A wire network of nine cells at flux 1/3 per square

· 1 1 · · ·
· · 2 · · ·
3 3 4 5 6 7
8 3 9 · · ·
8 · · · · ·

Equal digits mark the unit squares of one cell, and thin wires follow the cells' outlines. With f = 1/3 flux quanta per square, bound the lowest eigenvalue λ of (−i d/ds − a)², where a is the vector potential along a wire and junctions are Kirchhoff. In a superconductor, λ sets the Little–Parks shift of Tc.

Bounds are rounded outwards (lower ones down, upper ones up). Percentages come from the printed bounds.

From the picture's lower left corner, the junctions are at A(2, 4), B(3, 4), C(2, 3), D(3, 3), E(4, 3), F(5, 3), G(0, 2), H(2, 2), I(3, 2), J(4, 2), K(5, 2), L(1, 1), M(2, 1). A ring of length P whose flux is δ from an integer costs at least (2πδ/P)². Share out each wire's kinetic energy among rings:

cells enclosed | wires | P | flux | level | share | share×level ≥
1 | AB AB′ | 6 | 2/3 | π²/81 | 1/2 | 0.0609
2 | AB AC BD CD | 4 | 1/3 | π²/36 | 1/2 | 0.1370
8 | GL GL′ | 6 | 2/3 | π²/81 | 1/2 | 0.0609
9 | HI HM IM | 4 | 1/3 | π²/36 | 1/2 | 0.1370
3, 8 | CG CH GL′ HM LM | 10 | 5/3 | π²/225 | 1/2 | 0.0219
3, 9 | CG CH GL HI IM LM | 10 | 4/3 | π²/225 | 1/2 | 0.0219
5, 6 | DE DI EF FK IJ JK | 6 | 2/3 | π²/81 | 1/2 | 0.0609
6, 7 | EF EJ FK′ JK | 6 | 2/3 | π²/81 | 1/2 | 0.0609

No wire's shares may exceed 1 in all, and each wire collects share×level from every ring through it. The phase θ is for later.

wire | cells beside it | ℓ | θ = 2πf∫x dy | share used | cost per probability
AB | 1, 2 | 1 | 0 | 1 | 0.0609 + 0.1370 = 0.1979
AB′ | 1 | 5 | −4π/3 | 1/2 | 0.0609
AC | 2 | 1 | −4π/3 | 1/2 | 0.1370
BD | 2 | 1 | −2π | 1/2 | 0.1370
CD | 2, 4 | 1 | 0 | 1/2 | 0.1370
CG | 3 | 3 | 0 | 1 | 0.0219 + 0.0219 = 0.0438
CH | 3, 4 | 1 | −4π/3 | 1 | 0.0219 + 0.0219 = 0.0438
DE | 5 | 1 | 0 | 1/2 | 0.0609
DI | 4, 5 | 1 | −2π | 1/2 | 0.0609
EF | 6 | 1 | 0 | 1 | 0.0609 + 0.0609 = 0.1218
EJ | 5, 6 | 1 | −8π/3 | 1/2 | 0.0609
FK | 6, 7 | 1 | −10π/3 | 1/2 | 0.0609
FK′ | 7 | 3 | −4π | 1/2 | 0.0609
GL | 3, 8 | 2 | −2π/3 | 1 | 0.0609 + 0.0219 = 0.0828
GL′ | 8 | 4 | 2π/3 | 1 | 0.0609 + 0.0219 = 0.0828
HI | 4, 9 | 1 | 0 | 1 | 0.1370 + 0.0219 = 0.1589
HM | 3, 9 | 1 | −4π/3 | 1 | 0.1370 + 0.0219 = 0.1589
IJ | 5 | 1 | 0 | 1/2 | 0.0609
IM | 9 | 2 | −2π | 1 | 0.1370 + 0.0219 = 0.1589
JK | 6 | 1 | 0 | 1 | 0.0609 + 0.0609 = 0.1218
LM | 3 | 1 | 0 | 1 | 0.0219 + 0.0219 = 0.0438

The cheapest wire bounds the whole, so λ ≥ 0.0438, set by CG, CH and LM. From above, London's trial state has constant modulus. If its phase winds (1, 0, 1, 1, 0, 0, 0, 1, 0) times around the cells, its loop currents 2πj obey Kirchhoff's equations, with lengths as resistances and winding − flux as the source:

6j₁ − j₂ = 1 − 2/3
−j₁ + 4j₂ − j₄ = −1/3
8j₃ − j₄ − 2j₈ − j₉ = 1 − 1
−j₂ − j₃ + 4j₄ − j₅ − j₉ = 1 − 1/3
−j₄ + 4j₅ − j₆ = −1/3
−j₅ + 4j₆ − j₇ = −1/3
−j₆ + 4j₇ = −1/3
−2j₃ + 6j₈ = 1 − 2/3
−j₃ − j₄ + 4j₉ = −1/3

Thus j ≈ (0.0492, −0.0380, 0.0273, 0.1322, −0.0836, −0.1334, −0.1167, 0.0646, −0.0435), and Σj×(right side) ≈ 0.2645. Times 4π², over the total length 34, this gives λ ≤ 0.3072. The windings (1, 0, 1, 0, 1, 0, 0, 1, 0) give the next-lowest value, 0.3243.

Solving on each wire gives an exact count. The levels below k² number Σ⌊kℓ/π⌋ plus the negative pivots of the Hermitian matrix with diagonal Σ cot kℓ and off-diagonals −Σexp(iθ)/sin kℓ.

Here every kℓ is below π, so only the pivots count.

k | pivots, A to M | count
0.3934 | 4.40, 3.23, 5.53, 6.19, 6.13, 4.12, 1.14, 5.30, 6.05, 4.92, 3.06, 1.90, 0.0051 | 0
0.3935 | 4.40, 3.23, 5.53, 6.18, 6.13, 4.12, 1.14, 5.30, 6.04, 4.92, 3.06, 1.90, −0.0025 | 1

The count gives 0.154763 ≤ λ ≤ 0.154843. The rings reach 28% of that upper bound, and London's exceeds it by 98%.

The three methods at this and other fields:

flux f | rings' bound, best shares | λ | London's bound | windings
1/12 | 0.0298 | 0.0577 to 0.0578 | 0.0621 | (0, 0, 0, 0, 0, 0, 0, 0, 0)
1/6 | 0.0783 | 0.138 to 0.139 | 0.150 | (0, 0, 1, 0, 0, 0, 0, 0, 0)
1/4 | 0.0685 | 0.213 to 0.214 | 0.282 | (1, 0, 1, 0, 0, 0, 0, 0, 0)
1/3 | 0.0438 | 0.154763 to 0.154843 | 0.308 | (1, 0, 1, 1, 0, 0, 0, 1, 0)
5/12 | 0.0465 | 0.103 to 0.104 | 0.293 | (1, 0, 1, 1, 0, 1, 0, 1, 0)
1/2 | 0.0586 | 0.0948 to 0.0949 | 0.354 | (1, 0, 2, 1, 0, 1, 0, 1, 0)